Bounds on the charge gap of a C₁₂H₁₂ hydrocarbon with one hexagon in the Hubbard model

The molecule is C₁₂H₁₂, with the SMILES C=CC=CC(=C)c1ccccc1. Its 12 carbons, numbered in that order, have one π orbital each, and the 12 bonds are 1–2–3–4–5–6, 7–8–9–10–11–12, 5–7 and 7–12. The Hamiltonian is H = −t Σ hᵢⱼ + U Σ nᵢ↑nᵢ↓, where hᵢⱼ = Σσ (c†ᵢσ cⱼσ + h.c.) hops along a bond. Here t = 1 and U = 1, so energies are in units of t.

E(N) is the lowest energy of this finite lattice model with N π electrons and any spin. We bound Δ = E(13) + E(11) − 2E(12), the model's ionization energy less its electron affinity.

Bounds are rounded outwards (lower ones down, upper ones up). Differences and percentages come from the printed numbers.

The Hückel levels are ±2.2243, ±1.7774, ±1.4142, ±1, ±0.8451 and ±0.4233, so 12 free electrons close a shell below a gap of 0.8466. Atom by atom, the frontier orbitals are (0.48, 0.20, −0.39, −0.37, 0.24, 0.56, −0.09, −0.14, 0.03, 0.15, 0.03, −0.14) at −0.4233 and (0.48, −0.20, −0.39, 0.37, 0.24, −0.56, 0.09, −0.14, −0.03, 0.15, −0.03, −0.14) at 0.4233. The graph is bipartite, so particle–hole symmetry gives E(13) = E(11) + 1.

energy | N = 11 | N = 12 | N = 13 | second difference
free electrons | −14.9453 | −15.3686 | −14.9453 | 0.8466
least interaction energy | 0 | 0 | 1 | 1
best determinant found (upper bounds) | −12.459 | −12.368 | −11.459 | 0.818
Lanczos vector (upper bounds) | −12.648 | −12.604 | −11.648 | 0.912

The Lanczos vectors have spins 1/2, 0 and 1/2. To prove Δ > 0, lower bounds on E(11) and E(13) must add up to more than 2×(−12.604) = −25.208. For each N we minimize ⟨H⟩ over moments for which ⟨A†B⟩ is a positive semidefinite matrix and ⟨A†(Σnᵢ − N)⟩ = 0, averaging over the symmetry (8↔12, 9↔11), and verify the dual solution in interval arithmetic. For N = 11 and 13 every multiplet has a member with total Sᶻ = ½, so that is fixed too. Rung 0 draws A and B from 1, cᵢσ, nᵢ, nᵢ↑nᵢ↓, cᵢ↑cᵢ↓ and the spins Sᵢ, and each later rung adds a family, all together with adjoints, spin-rotated images and i ↔ j.

rung | added | most moments | seconds | E(11) ≥ | E(12) ≥ | E(13) ≥ | Δ ≥ | Δ ≤
0 | – | 648 | 1.8 | −14.946 | −15.369 | −13.946 | −3.684 | 6.442
1 | nᵢ↓cᵢ↑ on the 12 atoms | 932 | 2.8 | −12.847 | −12.747 | −11.847 | 0.514 | 1.198
2 | Sᶻᵢcⱼ↑ + S⁻ᵢcⱼ↓ on the 12 bonds | 1897 | 13 | −12.732 | −12.666 | −11.732 | 0.744 | 1.036
3 | Sᶻᵢcₖ↑ + S⁻ᵢcₖ↓ on the 14 pairs i, k two bonds apart | 3753 | 76 | −12.702 | −12.636 | −11.702 | 0.804 | 0.976

Rung 1 is the first to prove Δ > 0. By the last, 12 electrons are favoured over both 11 and 13 for every chemical potential between −12.604 + 12.702 = 0.098 and −11.702 + 12.604 = 0.902. The last brackets on the three energies are 0.054, 0.032 and 0.054 wide, which makes that on Δ 0.172 wide, or 19% of the trial states' |Δ|.

Rung 2 gives these bounds when it is told less about the sector.

rung 2 with | E(11) ≥ | E(12) ≥ | E(13) ≥ | Δ ≥ | Δ ≤
no condition on Sᶻ | −12.774 | −12.666 | −11.774 | 0.660 | 1.036
only ⟨Σnᵢ⟩ = N | −12.774 | −12.666 | −11.774 | 0.660 | 1.036

These are some of the last rung's uncertified moments, with the symmetry-averaged trial states' in brackets.

moment | N = 11 | N = 12 | N = 13
⟨n₁⟩ | 0.820 (0.812) | 1.000 (1.000) | 1.180 (1.188)
⟨n₂⟩ | 0.928 (0.930) | 1.000 (1.000) | 1.072 (1.070)
⟨n₃⟩ | 0.846 (0.838) | 1.000 (1.000) | 1.154 (1.162)
⟨n₄⟩ | 0.864 (0.861) | 1.000 (1.000) | 1.136 (1.139)
⟨n₅⟩ | 0.905 (0.904) | 1.000 (1.000) | 1.095 (1.096)
⟨n₆⟩ | 0.769 (0.759) | 1.000 (1.000) | 1.231 (1.241)
⟨n₇⟩ | 0.983 (0.988) | 1.000 (1.000) | 1.018 (1.012)
Σ⟨nᵢ↑nᵢ↓⟩ | 1.997 (2.094) | 2.470 (2.529) | 2.997 (3.094)

For other values of U rung 2 gives:

U | E(11) | E(12) | E(13) | Δ ≥ | trial Δ | Δ ≤
2 | [−11.023, −10.754] | [−10.503, −10.309] | [−9.023, −8.754] | 0.572 | 1.110 | 1.498
4 | [−8.763, −8.081] | [−7.498, −7.041] | [−4.763, −4.081] | 0.556 | 1.920 | 2.834
8 | [−6.545, −5.570] | [−4.506, −3.983] | [1.455, 2.430] | 2.876 | 4.826 | 5.872
16 | [−4.926, −3.958] | [−2.404, −2.069] | [11.074, 12.042] | 10.286 | 12.222 | 12.892